Replacing the long-range repulsion in a C₁₂H₁₂ non-Kekulé diradical with one hexagon by a short-range lower bound

The molecule is C₁₂H₁₂, with the SMILES [CH2]C=Cc1ccccc1C([CH2])=C. Its 12 carbons, numbered in that order, have one π orbital each, and the 12 bonds are 1–2–…–11, 4–9 and 10–12. The Hamiltonian is H = −t Σ hᵢⱼ + U Σ nᵢ↑nᵢ↓ + Σ Vᵢⱼ(nᵢ − 1)(nⱼ − 1), where hᵢⱼ = Σσ (c†ᵢσ cⱼσ + h.c.) hops along a bond. Here t = 2.4 eV and U = 11.26 eV. The geometry is idealized as flat, with bonds of 1.4 Å, regular rings, radial bonds from the rings and 120° angles in the chains; 1–2–3–4, 2–3–4–9 and 4–9–10–11 are trans. The last sum has each pair of atoms once. At r Å apart, Vᵢⱼ is Ohno's form U/√(1 + (Ur/14.4)²) rounded to 0.01 eV, which at the shortest distances gives 7.59 eV at 1.40 Å, 5.25 eV at 2.425 Å and 4.68 eV at 2.80 Å.

E₀ is the lowest energy of this finite Pariser–Parr–Pople model with 12 π electrons. How much of the repulsion can a short-range model keep, while staying below it as an operator?

Bounds are rounded outwards (lower ones down, upper ones up), and the uniform repulsion W is rounded down. Errors come from the printed numbers.

Up to one-body terms the repulsion is ½Σᵢⱼ Vᵢⱼnᵢnⱼ, with Vᵢᵢ = U. Some of its rows are:
atom 1: 11.26, 7.59, 5.25, 3.67, 3.28, 2.51, 2.20, 2.31, 2.87, 2.77, 2.20, 3.28
atom 2: 7.59, 11.26, 7.59, 5.25, 4.68, 3.28, 2.77, 2.87, 3.67, 3.28, 2.51, 3.67
atom 3: 5.25, 7.59, 11.26, 7.59, 5.25, 3.67, 3.28, 3.67, 5.25, 4.68, 3.28, 5.25
atom 4: 3.67, 5.25, 7.59, 11.26, 7.59, 5.25, 4.68, 5.25, 7.59, 5.25, 3.67, 4.68
atom 5: 3.28, 4.68, 5.25, 7.59, 11.26, 7.59, 5.25, 4.68, 5.25, 3.67, 2.87, 3.28
atom 6: 2.51, 3.28, 3.67, 5.25, 7.59, 11.26, 7.59, 5.25, 4.68, 3.28, 2.77, 2.77

Put xᵢ = nᵢ − 1, so that Σxᵢ = 0; all eigenvalues below are on such neutral vectors. If V − W is positive semidefinite on them, dropping ½x·(V − W)x can only lower the energy. This is Onsager's argument, and it leaves the repulsion W and a one-body potential. The simpler model's ground state, tried in the full H, also gives an upper bound. A uniform on-site W can be as large as V's least eigenvalue, 1.642 eV, whose charge pattern is (0.01, −0.11, 0.22, −0.49, 0.30, −0.24, 0.23, −0.32, 0.53, −0.33, 0.11, 0.07). With W = 1.64 eV, the dropped term's mean in H's numerical ground state is spread over V's eigenvectors as follows.

eigenvalue v | ⟨x²⟩ along it | ½(v − 1.64)⟨x²⟩
1.642 | 0.7978 | 0.001
2.184 | 0.5926 | 0.161
2.455 | 0.6263 | 0.255
3.116 | 0.5312 | 0.392
3.291 | 0.5072 | 0.419
4.769 | 0.3398 | 0.532
5.802 | 0.2669 | 0.555
7.380 | 0.1988 | 0.571
9.222 | 0.2075 | 0.787
15.974 | 0.0656 | 0.470
17.245 | 0.0639 | 0.499

A small semidefinite program then chooses, for each of three ranges, a W that is positive semidefinite on neutral vectors and makes that mean nearly least, and V − W ⪰ 0 is checked exactly after rounding. The longest-ranged W is not shown. The table has each entry where some W isn't 0.

atom or pair | V | W on-site | W up to one bond
1 | 11.26 | 4.74 | 7.60
2 | 11.26 | 1.21 | 4.78
3 | 11.26 | 2.35 | 3.16
4 | 11.26 | 0.78 | 3.47
5 | 11.26 | 2.58 | 4.51
6 | 11.26 | 1.26 | 4.56
7 | 11.26 | 2.62 | 5.49
8 | 11.26 | 1.25 | 4.33
9 | 11.26 | 1.74 | 3.61
10 | 11.26 | 0.58 | 4.32
11 | 11.26 | 5.24 | 5.33
12 | 11.26 | 4.36 | 4.62
1–2 | 7.59 | 0 | 2.80
2–3 | 7.59 | 0 | 0.75
3–4 | 7.59 | 0 | 0.88
4–5 | 7.59 | 0 | 1.19
4–9 | 7.59 | 0 | 1.01
5–6 | 7.59 | 0 | 1.59
6–7 | 7.59 | 0 | 1.76
7–8 | 7.59 | 0 | 1.93
8–9 | 7.59 | 0 | 1.07
9–10 | 7.59 | 0 | 1.20
10–11 | 7.59 | 0 | 1.48
10–12 | 7.59 | 0 | 1.41

Each interacting model's energy is certified by Barta's inequality in Lieb's cone of spin-reflection-positive states, in about 6.7 s. The best determinant found, with Sᶻ = 1, gives −23.860 eV, which is 1.350 eV above the last row's upper bound. Errors are measured from that bound, as shares of this correlation energy.

W | largest eigenvalue of V − W | dropped term's mean in H's state | Σ⟨nᵢ↑nᵢ↓⟩ in the simpler model | E₀ ≥ | E₀ ≤ | lower bound's error
none (Hartree) | 17.25 | 8.083 | degenerate | −35.038 | – | 728%
uniform on-site | 15.61 | 4.642 | 2.51 | −30.686 | −24.138 | 406%
on-site | 14.86 | 3.666 | 2.36 | −29.464 | −24.458 | 315%
up to one bond | 9.73 | 1.554 | 2.22 | −26.903 | −25.047 | 125%
up to two bonds | 6.32 | 0.854 | 2.17 | −26.121 | −25.146 | 67%
all of V | 0.00 | 0.000 | 2.10 | −25.211 | −25.210 | –

Cutting V off in the fluctuations x, while keeping the one-body potential, isn't safe. Taking U alone or U and the bonds' Vᵢⱼ as W leaves least eigenvalues of −9.62 and −11.38 eV in V − W, and gives energies of about −14.437 and −31.649 eV, the first of which is above E₀.